Classical spins with compass and single-ion terms on the fcc lattice, with J₁, K₂ and A

The infinite fcc lattice consists of the integer points (x, y, z) with x + y + z even, with metric R² = x² + y² + z². Each site has a classical unit vector S in three dimensions, and each pair of class 1 has the energy J₁ S·S′ and each pair of class 2 has the energy K₂(n·S)(n·S′). For the separation (x, y, z) from S to S′, n is the shortest integer vector along it. Each site adds A S_z².

class | R² | example | pairs per site
1 | 2 | (0,0,0) to (1,1,0) | 6
2 | 4 | (0,0,0) to (2,0,0) | 3

Bound the ground-state energy per site, E₀, for (J₁, K₂, A) = (5, 1, 2), (5, −1, 3), (−2, 3, −2) and (−3, 1, 3).

Lower bounds given as decimals are rounded down. Gaps come from the printed bounds.

The Luttinger–Tisza method relaxes |S| = 1 on every site to ⟨|S|²⟩ = 1 on average. The energy is then a quadratic form in Fourier modes, so E₀ ≥ min λ(k), where λ is the lowest eigenvalue of Λ = ½ Σ M e^(ik·r), summed over the separations r, with M the matrix of a bond S·MS′ (and twice the single-ion matrix at r = 0). Here k·r = ux + vy + wz. The nonzero upper entries are
Λ(x,x) = 2J₁(cos u cos v + cos u cos w + cos v cos w) + K₂ cos 2u
Λ(y,y) = 2J₁(cos u cos v + cos u cos w + cos v cos w) + K₂ cos 2v
Λ(z,z) = 2J₁(cos u cos v + cos u cos w + cos v cos w) + K₂ cos 2w + A

Symmetric points of the zone, with some exact eigenvalues, are:
k₁ = (0°, 0°, 0°): 6J₁ + K₂ (×2), 6J₁ + K₂ + A
k₂ = (180°, 0°, 0°): K₂ − 2J₁ (×2), K₂ + A − 2J₁
k₃ = (0°, 0°, 180°): K₂ − 2J₁ (×2), K₂ + A − 2J₁
k₄ = (180°, 0°, 90°): A − 2J₁ − K₂, K₂ − 2J₁ (×2)
k₅ = (90°, 90°, 90°): −K₂ (×2), A − K₂

For (5, 1, 2), the largest singular value of M is 5 in class 1 and 1 in class 2, and the single-ion term is at least 0, so term by term E₀ ≥ −6·5 − 3·1 = −33.
In floating point, λ = 31, −9, −9, −9, −1 at the symmetric points. The least found is −11, at k = (180°, 90°, 0°). A grid of N steps along each reciprocal period misses at most B(2π/N)²/8, where B sums bounds on Λ's second derivatives in those phases. With B = 48, the grids N = 8, 64, 8192 (refined only where needed, in interval arithmetic) each have the least λ = −11, and so prove E₀ ≥ −14.8, −11.058, −11.0001, in 0.4 s.
Collinear spins, optimized in the 32-site cell with periods (4,0,0), (0,4,0), (0,0,4) (directions not listed), have energies per site, coupling by coupling, of (−10, −1, 0) and E = −11. So −11.0001 ≤ E₀ ≤ −11. Relative to the size of the upper bound, the gaps were 200% (terms) and 0.00091% (Luttinger–Tisza, all from the grid and rounding).

For (5, −1, 3), the largest singular value of M is 5 in class 1 and 1 in class 2, and the single-ion term is at least 0, so term by term E₀ ≥ −6·5 − 3·1 = −33.
Here λ = 29, −11, −11, −11, 1 at the symmetric points. The least found is −11, at k₂, k₃ and k₄. With B = 48, the grids N = 8, 64, 512 each have the least λ = −11, and so prove E₀ ≥ −14.8, −11.058, −11.0010, in 5 s.
Collinear spins with periods (1,0,1), (1,0,−1), (0,2,0), pointing along [0,1,0] at (0,0,0); [0,−1,0] at (1,1,0), have energies (−10, −1, 0) and E = −11. So −11.0010 ≤ E₀ ≤ −11. The gaps were 200% (terms) and 0.0091% (Luttinger–Tisza, all from the grid and rounding).

For (−2, 3, −2), the largest singular value of M is 2 in class 1 and 3 in class 2, and the single-ion term is at least −2, so term by term E₀ ≥ −6·2 − 3·3 − 2 = −23.
Here λ = −11, 5, 5, −1, −5 at the symmetric points. The least found is −35/3, at k = (0°, 0°, 48.2°). With B = 27, the grids N = 8, 64, 8192 have the least λ = −11.6569, −11.6604, −11.66667, and so prove E₀ ≥ −13.8, −11.693, −11.6667, in 0.2 s. The eigenvector there is linearly polarized.
Parallel spins along (0,0,−1) have energies (−12, 3, −2) and E = −11. So −11.6667 ≤ E₀ ≤ −11. The gaps were 109% (terms) and 6.1% (Luttinger–Tisza).

For (−3, 1, 3), the largest singular value of M is 3 in class 1 and 1 in class 2, and the single-ion term is at least 0, so term by term E₀ ≥ −6·3 − 3·1 = −21.
Here λ = −17, 7, 7, 7, −1 at the symmetric points. The least found is −17, at k₁. With B = 30, the grids N = 8, 64, 8192 each have the least λ = −17, and so prove E₀ ≥ −19.4, −17.037, −17.0001.
Parallel spins along (0,1,0) have energies (−18, 1, 0) and E = −17. So −17.0001 ≤ E₀ ≤ −17. The gaps were 24% (terms) and 0.00059% (Luttinger–Tisza, all from the grid and rounding).